Bounds on the addition energy of a pentagonal bipyramid in the Hubbard model

The seven sites have one orbital each, and the 15 bonds are 1–2–3–4–5–6, 1–5, 1–6, 1–7, 2–6, 2–7, 3–6, 3–7, 4–6, 4–7 and 5–7. The Hamiltonian is H = −t Σ hᵢⱼ + U Σ nᵢ↑nᵢ↓, where hᵢⱼ = Σσ (c†ᵢσ cⱼσ + h.c.) hops along a bond. Here t = −1 and U = 4, so energies are in units of |t|.

E(N) is the lowest energy of this finite lattice model with N electrons and any spin. We bound Δ = E(7) + E(5) − 2E(6).

Bounds are rounded outwards (lower ones down, upper ones up). Differences and percentages come from the printed numbers.

The one-electron levels are −2.3166, −1.6180 (twice), 0, 0.6180 (twice) and 4.3166, so six free electrons close a shell below a gap of 1.6180.

energy | N = 5 | N = 6 | N = 7 | second difference
free electrons | −9.4872 | −11.1052 | −11.1052 | 1.6180
least interaction energy | 0 | 0 | 0 | 0
best determinant found (upper bounds) | −6.535 | −5.925 | −4.640 | 0.675
Lanczos vector (upper bounds) | −7.381 | −7.175 | −5.745 | 1.224

The Lanczos vectors have spins 1/2, 0 and 1/2. To prove Δ > 0, lower bounds on E(5) and E(7) must add up to more than 2×(−7.175) = −14.350. For each N we minimize ⟨H⟩ over moments for which ⟨A†B⟩ is a positive semidefinite matrix and ⟨A†(Σnᵢ − N)⟩ = 0, averaging over the 20 permutations of the sites that preserve H, and verify the dual solution in interval arithmetic. For N = 5 and 7 every multiplet has a member with total Sᶻ = ½, so that is fixed too. Rung 0 draws A and B from 1, cᵢσ, nᵢ, nᵢ↑nᵢ↓, cᵢ↑cᵢ↓ and the spins Sᵢ, and each later rung adds a family, all together with adjoints, spin-rotated images and i ↔ j.

rung | added | most moments | seconds | E(5) ≥ | E(6) ≥ | E(7) ≥ | Δ ≥ | Δ ≤
0 | – | 49 | 0.1 | −9.488 | −11.106 | −10.946 | −6.084 | 9.086
1 | nᵢ↓cᵢ↑ on the 7 sites | 67 | 0.2 | −8.029 | −8.081 | −6.875 | −0.554 | 3.036
2 | Sᶻᵢcⱼ↑ + S⁻ᵢcⱼ↓ on the 15 bonds | 168 | 0.5 | −7.668 | −7.488 | −6.239 | 0.443 | 1.850
3 | Sᶻᵢcₖ↑ + S⁻ᵢcₖ↓ on the 6 pairs i, k two bonds apart | 233 | 0.8 | −7.560 | −7.349 | −5.947 | 0.843 | 1.572
4 | c†ⱼ↓cᵢ↑cᵢ↓ on the 15 bonds | 381 | 1.8 | −7.540 | −7.328 | −5.930 | 0.880 | 1.530
5 | nᵢcⱼ↑ on the 15 bonds | 562 | 3.6 | −7.494 | −7.275 | −5.882 | 0.974 | 1.424
6 | c†c and cc on all 21 pairs (the D, Q and G conditions) | 617 | 6.7 | −7.474 | −7.269 | −5.845 | 1.031 | 1.412

Rung 2 is the first to prove Δ > 0. By the last, six electrons are favoured over both 5 and 7 for every chemical potential between −7.175 + 7.474 = 0.299 and −5.845 + 7.175 = 1.330. Rung 3 shows that the determinants' 0.675 is too low. The last brackets on the three energies are 0.093, 0.094 and 0.100 wide, which makes that on Δ 0.381 wide, or 31% of the trial states' |Δ|.

Rung 6 gives these bounds when it is told less about the sector.

rung 6 with | E(5) ≥ | E(6) ≥ | E(7) ≥ | Δ ≥ | Δ ≤
no condition on Sᶻ | −7.539 | −7.269 | −5.869 | 0.942 | 1.412
only ⟨Σnᵢ⟩ = N | −7.542 | −7.270 | −5.873 | 0.935 | 1.414

These are some of the last rung's uncertified moments, with the symmetry-averaged trial states' in brackets.

moment | N = 5 | N = 6 | N = 7
⟨n₁⟩ | 0.736 (0.736) | 0.905 (0.909) | 0.965 (0.963)
⟨n₆⟩ | 0.659 (0.660) | 0.737 (0.728) | 1.088 (1.093)
Σ⟨nᵢ↑nᵢ↓⟩ | 0.243 (0.281) | 0.610 (0.675) | 0.971 (1.035)

Around other electron numbers, rung 6 gives:

N | E(N) ≥ | E(N) ≤ | Δ ≥ | trial Δ | Δ ≤
2 | −4.085 | −4.084 | – | – | –
3 | −5.553 | −5.552 | 0.052 | 0.080 | 0.082
4 | −6.967 | −6.940 | 0.853 | 0.947 | 1.001
5 | −7.474 | −7.381 | 0.526 | 0.647 | 0.833
6 | −7.269 | −7.175 | 1.031 | 1.224 | 1.412
7 | −5.845 | −5.745 | 0.687 | 0.940 | 1.140
8 | −3.534 | −3.375 | 0.676 | 0.809 | 1.127
9 | −0.229 | −0.196 | 0.183 | 0.351 | 0.417
10 | 3.325 | 3.334 | – | – | –